Landau levels with both Rashba and Dresselhaus coupling

An electron in the continuum plane has H = ½π² + 0.2(σ_xπ_y − σ_yπ_x) + 0.3(σ_xπ_x − σ_yπ_y) + ½σ_z, with π = p + ½(−y, x) for a field B = 1, Pauli matrices σ and ħ = m = e = 1. With n the Landau index, the parity (−1)ⁿσ_z is conserved. Enclose E, the lowest Landau level of parity +1.

Bounds, including intermediate ones, are rounded outwards (lower ones down, upper ones up). Relative gaps come from the printed numbers.

The state (n, σ_z) has energy (n + ½) + ½σ_z. The Rashba term joins (n, ↑) to (n + 1, ↓), with the squared element 2·1·0.2²(n + 1) = 0.08(n + 1). The Dresselhaus term joins (n, ↓) to (n + 1, ↑), with 0.18(n + 1). The sector is a chain with energies aᵢ and bonds bᵢ from i to i + 1:
i | n, spin | aᵢ | bᵢ²
0 | 0, ↑ | 1 | 0.08
1 | 1, ↓ | 1 | 0.36
2 | 2, ↑ | 3 | 0.24
3 | 3, ↓ | 3 | 0.72
4 | 4, ↑ | 5 | 0.4
5 | 5, ↓ | 5 | 1.08
6 | 6, ↑ | 7 | 0.56
7 | 7, ↓ | 7 | 1.44

Completing the square on the lowering operator leaves 0.5 + 0.5 − 0.08 = 0.92 for ↑ and 0.5 − 0.5 − 0.18 = −0.18 for ↓, so H ≥ −0.18.

Cutting the chain gives upper bounds. For lower bounds, Cauchy–Schwarz trades each bond b of the tail for shifts −w and −b²/w of its two sites. If the tail then stays above ε, there are at most as many levels below ε as negative pivots dᵢ = aᵢ − ε − bᵢ²/dᵢ₊₁.

Keep 3 sites, with w alternating between 0.11 and 0.18 from b₂ on. Site 3 becomes 3 − 0.18 − 0.24/0.11 ≥ 0.6381, and site 4 becomes 5 − 0.11 − 0.72/0.18 ≥ 0.8900. Every two sites these rise by 0.55 and 0. At ε = 0.6266:
  d₂ = 2.3734 − 0.11 ≈ 2.2634
  d₁ = 0.3734 − 0.36/2.2634 ≈ 0.214347
  d₀ = 0.3734 − 0.08/0.214347 ≈ 0.00017
With no negative pivots, E ≥ 0.6266. The plain cut at ε = 0.6312 has
  d₂ = 2.3688
  d₁ = 0.3688 − 0.36/2.3688 ≈ 0.216824
  d₀ = 0.3688 − 0.08/0.216824 ≈ −0.00016
With one negative pivot, E ≤ 0.6312.

Keep 6 sites, with w alternating between 0.18 and 0.091 from b₅ on. Site 6 becomes 7 − 0.091 − 1.08/0.18 ≥ 0.90900000, and site 7 becomes 7 − 0.18 − 0.56/0.091 ≥ 0.66615384. Every two sites these rise by 0 and 0.24. At ε = 0.62671006:
  d₅ = 4.37328994 − 0.18 ≈ 4.19329
  d₄ = 4.37328994 − 0.4/4.19329 ≈ 4.27789945
  d₃ = 2.37328994 − 0.72/4.27789945 ≈ 2.204983039
  d₂ = 2.37328994 − 0.24/2.204983039 ≈ 2.2644455653
  d₁ = 0.37328994 − 0.36/2.2644455653 ≈ 0.21431062713
  d₀ = 0.37328994 − 0.08/0.21431062713 ≈ 0.0000000053
With no negative pivots, E ≥ 0.62671006. The plain cut at ε = 0.62671039 has
  d₅ = 4.37328961
  d₄ = 4.37328961 − 0.4/4.37329 ≈ 4.2818253
  d₃ = 2.37328961 − 0.72/4.2818253 ≈ 2.20513702
  d₂ = 2.37328961 − 0.24/2.20513702 ≈ 2.264452836
  d₁ = 0.37328961 − 0.36/2.264452836 ≈ 0.2143108076
  d₀ = 0.37328961 − 0.08/0.2143108076 ≈ −0.000000010
With one negative pivot, E ≤ 0.62671039.

In exact arithmetic, with gaps relative to the cyclotron energy 1:
sites | first w | lower | upper | relative gap | seconds
1 | 0.39 | 0.60 | 1.01 | 0.41 | 0.03
2 | 0.18 | 0.61 | 0.72 | 0.11 | 0.03
3 | 0.11 | 0.6266 | 0.6312 | 0.0046 | 0.03
4 | 0.18 | 0.62668 | 0.62704 | 3.6e-4 | 0.03
5 | 0.096 | 0.6267100 | 0.6267178 | 7.8e-6 | 0.03
6 | 0.18 | 0.62671006 | 0.62671039 | 3.3e-7 | 0.03
8 | 0.18 | 0.62671007708 | 0.62671007722 | 1.4e-10 | 0.03

The eigenstate's weights on sites 0 to 5 are about 0.3484, 0.6068, 0.0426, 0.0021, 8.3e-5 and 1.9e-6 (uncertified). They give ⟨σ_z⟩ ≈ −0.218.

The first three levels of each parity:
parity | level | lower | upper
+1 | 1 | 0.62671 | 0.62672
+1 | 2 | 1.19434 | 1.19435
+1 | 3 | 2.41788 | 2.41789
−1 | 1 | −0.08966 | −0.08965
−1 | 2 | 1.50844 | 1.50845
−1 | 3 | 2.31263 | 2.31264
The ground level has parity −1, and the first gap lies between 0.71636 and 0.71638, against 1 without spin–orbit coupling.